A parabolic quantum dot with Rashba coupling in a magnetic field

An electron in the continuum plane has H = ½π² + 4.5r² + ½(σ_xπ_y − σ_yπ_x) + σ_z, with π = p + 1.25(−y, x) for a field B = 2.5, Pauli matrices σ and ħ = m = e = 1. Enclose E, the second level with J = L_z + σ_z/2 = 3/2.

Bounds, including intermediate ones, are rounded outwards (lower ones down, upper ones up). Relative gaps and percentages come from the printed numbers.

The Fock–Darwin frequencies are Ω = √(9 + 1.5625) = 3.25 and Ω ± B/2 = 4.5 and 2. With n₊ and n₋ circular quanta, L_z = n₊ − n₋ and the energy is 3.25 + 4.5n₊ + 2n₋ + σ_z. The coupling raises n₊ while turning ↑ to ↓, with the squared element (0.5·4.5)²(n₊ + 1)/3.25 = (81/52)(n₊ + 1), and raises n₋ while turning ↓ to ↑, with (4/13)(n₋ + 1). The sector is a chain with energies aᵢ and bonds bᵢ from i to i + 1:
i | n₊, n₋, spin | aᵢ | bᵢ²
0 | 1, 0, ↑ | 8.75 | 81/26
1 | 2, 0, ↓ | 11.25 | 4/13
2 | 2, 1, ↑ | 15.25 | 243/52
3 | 3, 1, ↓ | 17.75 | 8/13
4 | 3, 2, ↑ | 21.75 | 81/13
5 | 4, 2, ↓ | 24.25 | 12/13
6 | 4, 3, ↑ | 28.25 | 405/52
7 | 5, 3, ↓ | 30.75 | 16/13

Cutting the chain gives upper bounds. For lower bounds, Cauchy–Schwarz trades each bond b of the tail for shifts −w and −b²/w of its two sites. If the tail then stays above ε, there are at most as many levels below ε as negative pivots dᵢ = aᵢ − ε − bᵢ²/dᵢ₊₁.

Keep 3 sites, with w alternating between 0.84 and 0.07 from b₂ on. Site 3 becomes 17.75 − 0.07 − (243/52)/0.84 ≥ 12.116, and site 4 becomes 21.75 − 0.84 − (8/13)/0.07 ≥ 12.118. Every two sites these rise by 4.6 and 2.1. At ε = 12.060:
  d₂ = 3.19 − 0.84 ≈ 2.35
  d₁ = −0.81 − (4/13)/2.35 ≈ −0.940933
  d₀ = −3.31 + (81/26)/0.940933 ≈ 0.00095
With one negative pivot, E ≥ 12.060. The plain cut at ε = 12.087 has
  d₂ = 3.163
  d₁ = −0.837 − (4/13)/3.163 ≈ −0.93428
  d₀ = −3.337 + (81/26)/0.93428 ≈ −0.0025
With two negative pivots, E ≤ 12.087.

Keep 6 sites, with w alternating between 0.059 and 0.42 from b₅ on. Site 6 becomes 28.25 − 0.42 − (12/13)/0.059 ≥ 12.18462842, and site 7 becomes 30.75 − 0.059 − (405/52)/0.42 ≥ 12.14704395. Every two sites these rise by 1.3 and 2.8. At ε = 12.06056858:
  d₅ = 12.18943142 − 0.059 ≈ 12.13043142
  d₄ = 9.68943142 − (81/13)/12.13043142 ≈ 9.175783635
  d₃ = 5.68943142 − (8/13)/9.175783635 ≈ 5.6223652554
  d₂ = 3.18943142 − (243/52)/5.6223652554 ≈ 2.3582728754
  d₁ = −0.81056858 − (4/13)/2.3582728754 ≈ −0.94104216128
  d₀ = −3.31056858 + (81/26)/0.94104216128 ≈ 0.0000000040
With one negative pivot, E ≥ 12.06056858. The plain cut at ε = 12.06056870 has
  d₅ = 12.1894313
  d₄ = 9.6894313 − (81/13)/12.1894 ≈ 9.17827
  d₃ = 5.6894313 − (8/13)/9.17827 ≈ 5.6223833
  d₂ = 3.1894313 − (243/52)/5.6223833 ≈ 2.358275423
  d₁ = −0.8105687 − (4/13)/2.358275423 ≈ −0.9410421403
  d₀ = −3.3105687 + (81/26)/0.9410421403 ≈ −0.000000042
With two negative pivots, E ≤ 12.06056870.

In exact arithmetic, with gaps relative to the oscillator energy 3.25:
sites | first w | lower | upper | relative gap | seconds
2 | 0.14 | 12.05 | 12.17 | 0.037 | 0.04
3 | 0.84 | 12.060 | 12.087 | 0.0083 | 0.04
4 | 0.068 | 12.06056 | 12.06097 | 1.3e-4 | 0.04
5 | 0.52 | 12.060568 | 12.060591 | 7.1e-6 | 0.05
6 | 0.059 | 12.06056858 | 12.06056870 | 3.7e-8 | 0.04

The eigenstate's weights on sites 0 to 5 are about 0.2109, 0.7419, 0.0410, 0.0061, 4.4e-5 and 1.9e-6 (uncertified). They give ⟨σ_z⟩ ≈ −0.496. Second-order perturbation theory from site 1 gives 11.25 + (81/26)/2.5 − (4/13)/4 ≈ 12.419, which is above the best upper bound by 11% of 3.25.

The lowest level at six values of J:
J | without the coupling | lower | upper
3/2 | 8.75 | 7.82773 | 7.82774
1/2 | 4.25 | 3.72679 | 3.72680
−1/2 | 2.25 | 2.16989 | 2.16990
−3/2 | 4.25 | 4.09300 | 4.09301
−5/2 | 6.25 | 6.01897 | 6.01898
−7/2 | 8.25 | 7.94748 | 7.94749
Of these, J = −1/2 is the lowest. Any other J has n₊ ≥ 2 or n₋ ≥ 4, so its quanta carry at least 8. Completing squares with a share 0.15 of that energy absorbs the coupling, and leaves at least 3.25 + 0.85·8 + min(1 − (9/26)/0.15, −1 − (2/13)/0.15) ≥ 8.024, so J = −1/2 is the ground state.